A particle in a convex pentagon

The vertices are A(0, 0), B(2, 0), C(7, 1), D(4, 2) and E(0, 2). Bound the lowest eigenvalue λ of the continuum −∇² with hard walls.

Bounds are rounded outwards (lower ones down, upper ones up), and mean energies are rounded up. Gaps and errors come from the printed bounds.

Each side has a linear function d that vanishes on it, and a point's distance from it is d/|∇d|.

side | function | length | value at (1, 1) | length/distance
AB | d₁ = y | 2 | 1 | 2
BC | d₂ = 5y + 2 − x | √26 | 6 | 13/3
CD | d₃ = 10 − x − 3y | √10 | 6 | 5/3
DE | d₄ = 2 − y | 4 | 1 | 4
EA | d₅ = x | 2 | 1 | 2

The area is S = 10, the perimeter P = 16.261, and the last column adds up to Q = 14.000. As d₁ + d₄ = 2, the inradius is R ≤ 2/(1 + 1) ≤ 1.000. With j = 2.4048255… the first zero of J₀, the classical inequalities for convex regions give:

name | inequality | bound
Hersch | λ ≥ (π/2R)² | 2.467
Makai | λ ≥ (πP/4S)² | 1.631
Faber–Krahn | λ ≥ πj²/S | 1.816
Pólya–Szegő | λ ≤ j²Q/2S | 4.049
Pólya | λ ≤ (πP/2S)² | 6.525

Next, |∇ψ|² = (∂yψ)² + (∂xψ)². The longest chords in these directions are 2×(0, 1) (between E and A) and 7×(1, 0) (between C and (0, 1)). On a chord t×v, the squared derivative along v costs at least π²/t², so λ ≥ π²(1/4 + 1/49) ≥ 2.668.

Barta's bound is the infimum of −∇²φ/φ for a positive φ. With φ = d₁^0.5 d₂^0.5 d₄ d₅^0.6 that ratio is

0.25/d₁² + 6.5/d₂² + 0.24/d₅² − 2.5/(d₁d₂) + 1/(d₁d₄) + 5/(d₂d₄) + 0.6/(d₂d₅).

Exact Bernstein coefficients on 17 triangles show it to be at least 2.09. At (1.6, 1), where d = (1, 5.4, 5.4, 1, 1.6), it is 2.099. This bound is below Hersch's.

Crouzeix–Raviart elements prove λ₂ ≥ 4.63, so Temple's bound is mean − variance/(4.63 − mean). The trial states are d₁d₂d₃d₄d₅ times a polynomial. The mean energy and variance below belong to the polynomial that is best for Temple, and Rayleigh's upper bound has its own.

degree | terms | mean | variance | Temple | Rayleigh | gap/Rayleigh | time
0 | 1 | 3.695 | 10.8 | no bound | 3.695 | – | 7 ms
1 | 3 | 3.436 | 6.44 | no bound | 3.400 | – | 9 ms
2 | 6 | 3.383 | 5.98 | no bound | 3.269 | – | 10 ms
4 | 15 | 3.383 | 4.49 | no bound | 3.205 | – | 20 ms
6 | 28 | 3.3762 | 3.787 | 0.355 | 3.188 | 89% | 30 ms
8 | 45 | 3.362 | 3.253 | 0.796 | 3.1805 | 75% | 50 ms

Lehmann–Goerisch with 646 quintic finite-element functions gives 3.172814 ≤ λ ≤ 3.172816. Measured from the latter, Temple's error at degree 8 is about 310 times Rayleigh's. At B, with 168.7°, ψ grows as r^1.07, but these polynomials as r².